Sharing the kinetic energy among the terms of the potential −4/r + r⁴

In the continuum in three dimensions, H = −∇² + V(r) (ħ = 1, mass ½), with V(r) = −4/r + r⁴. Bound the lowest level E for ℓ = 1, ℓ = 3 and ℓ = 5 by splitting H into two one-term problems. Errors, in brackets, are relative to the kinetic energy.

Bounds are rounded outwards (lower ones down, upper ones up), and the scaled levels ε are rounded down. Errors come from the printed numbers.

Give each term a share x of T = −∇². The lowest level of a sum is at least the sum of the lowest levels, which by scaling are 16ε/x for −4/r and x^(2/3) ε for r⁴. Each ε is the level for coefficients of unit size. It depends on λ, where the centrifugal term is (λ² − ¼)/r². For −1/r, ε = −1/(1 + 2λ)². Validated node counts bound ε from below in the other cases. The best shares make ⟨T⟩ equal in the pieces' own ground states. Next, λ²/r² can have its own shares y, so that a piece's kinetic part is proportional to x(−d²/dr² − 1/(4r²)) + yλ²/r², and its own λ is λ√(y/x). The best y make the pieces agree on ⟨1/r²⟩ too. Moments are uncertified, as is a piece's slack, which is its energy in the true state minus its lowest level. Errors are measured from the middle of the true level's interval.

For ℓ = 1, λ = 1.5, and the true level has 2.8158 < E < 2.8159, ⟨T⟩ ≈ 5.70 and ⟨1/r²⟩ ≈ 1.58. With ε = −0.0625 and 7.10844, equal shares give −2.000 + 4.478, or E ≥ 2.47 (6.1%), and ⟨T⟩ ≈ 4.00 and 5.97. Shares 0.42 and 0.58 give −2.381 + 4.944, or E ≥ 2.56 (4.5%), with ⟨T⟩ ≈ 5.67 and 5.68, and ⟨1/r²⟩ ≈ 1.89 and 1.41. With both kinds of share:
term | x | y | own λ | ε | level | ⟨1/r²⟩ | share of slack
−4/r | 0.18 | 0.539 | 2.5957 | −0.0260875 | −2.3189 | 1.60 | 80%
r⁴ | 0.82 | 0.461 | 1.1247 | 5.81116 | 5.0910 | 1.60 | 20%
This sums to E ≥ 2.772 (0.77%), so y removes 83% of the error. The radial function r exp(−½(r/b)²) has ⟨H⟩ ≈ 2.5/b² − 3.00901/b + 8.75b⁴. At b = 0.664 that is 5.6703 − 4.5316 + 1.7009, so E ≤ 2.840 (0.42%). The radial function r exp(−½(r/b)^1.9) has ⟨H⟩ ≈ 2.237005/b² − 2.866047/b + 11.1135b⁴. At b = 0.626 that is 5.7085 − 4.5783 + 1.7067, so E ≤ 2.837 (0.37%).

For ℓ = 3, λ = 3.5, and the true level has 11.85423 < E < 11.85424, ⟨T⟩ ≈ 10.5 and ⟨1/r²⟩ ≈ 0.652. With ε = −0.015625 and 14.9234, equal shares give −0.50 + 9.40, or E ≥ 8.9 (28%), and ⟨T⟩ ≈ 1.00 and 12.5. Shares 0.154 and 0.846 give −1.623 + 13.349, or E ≥ 11.72 (1.3%), with ⟨T⟩ ≈ 10.5 and 10.5, and ⟨1/r²⟩ ≈ 0.753 and 0.640. With both kinds of share:
term | x | y | own λ | ε | level | ⟨1/r²⟩
−4/r | 0.038 | 0.184 | 7.7017 | −0.00371651 | −1.56485 | 0.652
r⁴ | 0.962 | 0.816 | 3.2235 | 13.7634 | 13.41248 | 0.653
This sums to E ≥ 11.8476 (0.063%), so y removes 95% of the error. The radial function r³ exp(−½(r/b)^2.3) has ⟨H⟩ ≈ 6.29437/b² − 2.4103/b + 12.44914b⁴. At b = 0.774 that is 10.50680 − 3.11408 + 4.46790, so E ≤ 11.8607 (0.062%).

For ℓ = 5, λ = 5.5, and the true level has 21.33805 < E < 21.33806, ⟨T⟩ ≈ 16.4 and ⟨1/r²⟩ ≈ 0.448. With ε = −1/144 and 23.9406, equal shares give −0.22 + 15.08, or E ≥ 14.8 (40%), and ⟨T⟩ ≈ 0.444 and 20.1. Shares 0.0823 and 0.9177 give −1.3501 + 22.6083, or E ≥ 21.258 (0.49%), with ⟨T⟩ ≈ 16.4 and 16.4, and ⟨1/r²⟩ ≈ 0.497 and 0.445. With both kinds of share:
term | x | y | own λ | ε | level | ⟨1/r²⟩
−4/r | 0.017 | 0.0933 | 12.885 | −0.00139545 | −1.31336 | 0.448
r⁴ | 0.983 | 0.9067 | 5.2822 | 22.9094 | 22.64902 | 0.448
This sums to E ≥ 21.3356 (0.015%), so y removes 97% of the error. The radial function r⁵ exp(−½(r/b)^2.3) has ⟨H⟩ ≈ 9.48823/b² − 1.997003/b + 22.608853b⁴. At b = 0.76 that is 16.42699 − 2.62764 + 7.54281, so E ≤ 21.3422 (0.025%).